Closed-form bounds for [18]annulene in the Hubbard model

The molecule is C₁₈H₁₈, with the SMILES C1=CC=CC=CC=CC=CC=CC=CC=CC=C1. Its 18 carbons, numbered in that order, have one π orbital each, and the 18 bonds are 1–2–…–18 and 1–18. The Hamiltonian is H = −t Σ hᵢⱼ + U Σ nᵢ↑nᵢ↓, where hᵢⱼ = Σσ (c†ᵢσ cⱼσ + h.c.) hops along a bond. Here t = 1 and U = 2, so energies are in units of t.

We bracket E₀, the lowest energy of this finite lattice model with 18 π electrons, from the bond graph and its spectrum. Working figures are rounded, while bounds come from interval arithmetic.

Bounds are rounded outwards (lower ones down, upper ones up), and working figures to the nearest. Gaps and percentages come from the printed bounds, and a percentage after “at least” is rounded down.

The graph is bipartite, with the nine atoms 1, 3, 5, 7, 9, 11, 13, 15 and 17 on one sublattice and nine on the other, so by Lieb's theorem the ground state has spin 0. Its adjacency matrix A has no zero eigenvalues, and the eigenvalues are ±x, where y = x² solves y⁹ − 18y⁸ + 135y⁷ − 546y⁶ + 1287y⁵ − 1782y⁴ + 1386y³ − 540y² + 81y − 4 = 0. So x = 2, 1.8794 (twice), 1.5321 (twice), 1 (twice) and 0.3473 (twice). Dropping the repulsion gives E₀ ≥ −2Σx ≥ −23.036.

At half filling the repulsion equals Σ(nᵢ − 1)². Give each atom all of its repulsion and half of each hop. Its d neighbours act as one orbital with hopping √d/2, so that star's lowest energy is 0.5 − √(0.25 + d). With 18 of degree 2, E₀ ≥ −18×1.0000 = −18.0000.

Langer and Mattis's bound splits H − 9 by spin, into two copies of Tσ + 0.5Σsᵢ(nᵢσ − ½), where Tσ is one spin's hopping and sᵢ = 2nᵢ,−σ − 1 = ±1 is conserved. With s the diagonal matrix of those signs, each is at least −½tr√(A² + 0.25 − 0.5(As + sA)). Changing sign on one sublattice reverses only the last term, so by concavity it can be dropped:
E₀ ≥ 9 − tr√(A² + 0.25) ≈ 9 − 2(2.0616 + 2×1.9448 + 2×1.6116 + 2×1.1180 + 2×0.6088) = −16.2560, and the certified bound is E₀ ≥ −16.256.

Counting closed walks avoids the eigenvalues. From tr A² = 36, Jensen's inequality gives E₀ ≥ 9 − 18√(2 + 0.25) ≥ −18.000. The graph has 18 bonds, 18 two-bond paths and 18 three-bond paths, so tr A⁴ = 2×18 + 4×18 = 108 and tr A⁶ = 2×18 + 12×18 + 6×18 = 360. The Gauss rule with these moments of y = x² has nodes at the roots of y² − 4y + 2, 0.5858 and 3.4142, with weights 9.0000 and 9.0000. It can only overestimate √(y + 0.25), whose fourth derivative is negative, so E₀ ≥ −16.456, which recovers 89% of the 1.744 that Jensen lost.

For upper bounds, let the two spins fill the negative levels of −A with opposite staggered potentials ±Δ. At Δ = 0.3, with ω = √(x² + Δ²), each eigenvalue ±x contributes −x²/ω to the hopping energy and Δ/ω to the total staggered moment.

x | eigenvalues | ω | x²/ω | Δ/ω
2.0000 | 2 | 2.0224 | 1.9778 | 0.1483
1.8794 | 4 | 1.9032 | 1.8559 | 0.1576
1.5321 | 4 | 1.5612 | 1.5035 | 0.1922
1.0000 | 4 | 1.0440 | 0.9579 | 0.2874
0.3473 | 4 | 0.4589 | 0.2628 | 0.6537

The hopping energy is −22.2760, and the moment per atom is m = 0.30334. Each atom's double occupancy is (1 − mᵢ²)/4, and uneven moments only lower the total, so this spin-density wave's repulsion is at most 9(1 − m²) ≈ 8.1719, and E₀ ≤ −14.104.

The free determinant Φ can also be mixed with Σ(nᵢ↑ − ½)(nᵢ↓ − ½)Φ. Φ's bond orders pᵢⱼ = (sign A)ᵢⱼ are 0.640 (1–2) up to symmetry. Before rounding, they have Σp⁴ = 3.074 over all pairs and Σp³ = 4.716 over bonds. By Wick's theorem the new state has norm² v = (18 + 2×3.074)/16 = 1.509, and lies (23.035 + 2×4.716)/(4v) = 5.379 above Φ. This two-state mixture has about −14.035 + 2.6895 − √(2.6895² + 4v), and gives E₀ ≤ −14.988.

With the two-state mixture, −16.256 ≤ E₀ ≤ −14.988, a gap of 8.5% of that state's binding energy from separate atoms. A matrix-product state of bond dimension 200 reaches −15.291, so at least 23% of that gap is on the upper side. The ground state is also a trial state at any other U′, with energy E₀ + (U′ − 2)D, where D = Σ⟨nᵢ↑nᵢ↓⟩. Langer and Mattis's bound is −20.949 at U′ = 0.5 and −12.198 at U′ = 4, so (−12.198 + 15.291)/2 ≤ D ≤ (−15.291 + 20.949)/1.5. The mean double occupancy D/18 therefore lies between 0.085 and 0.210.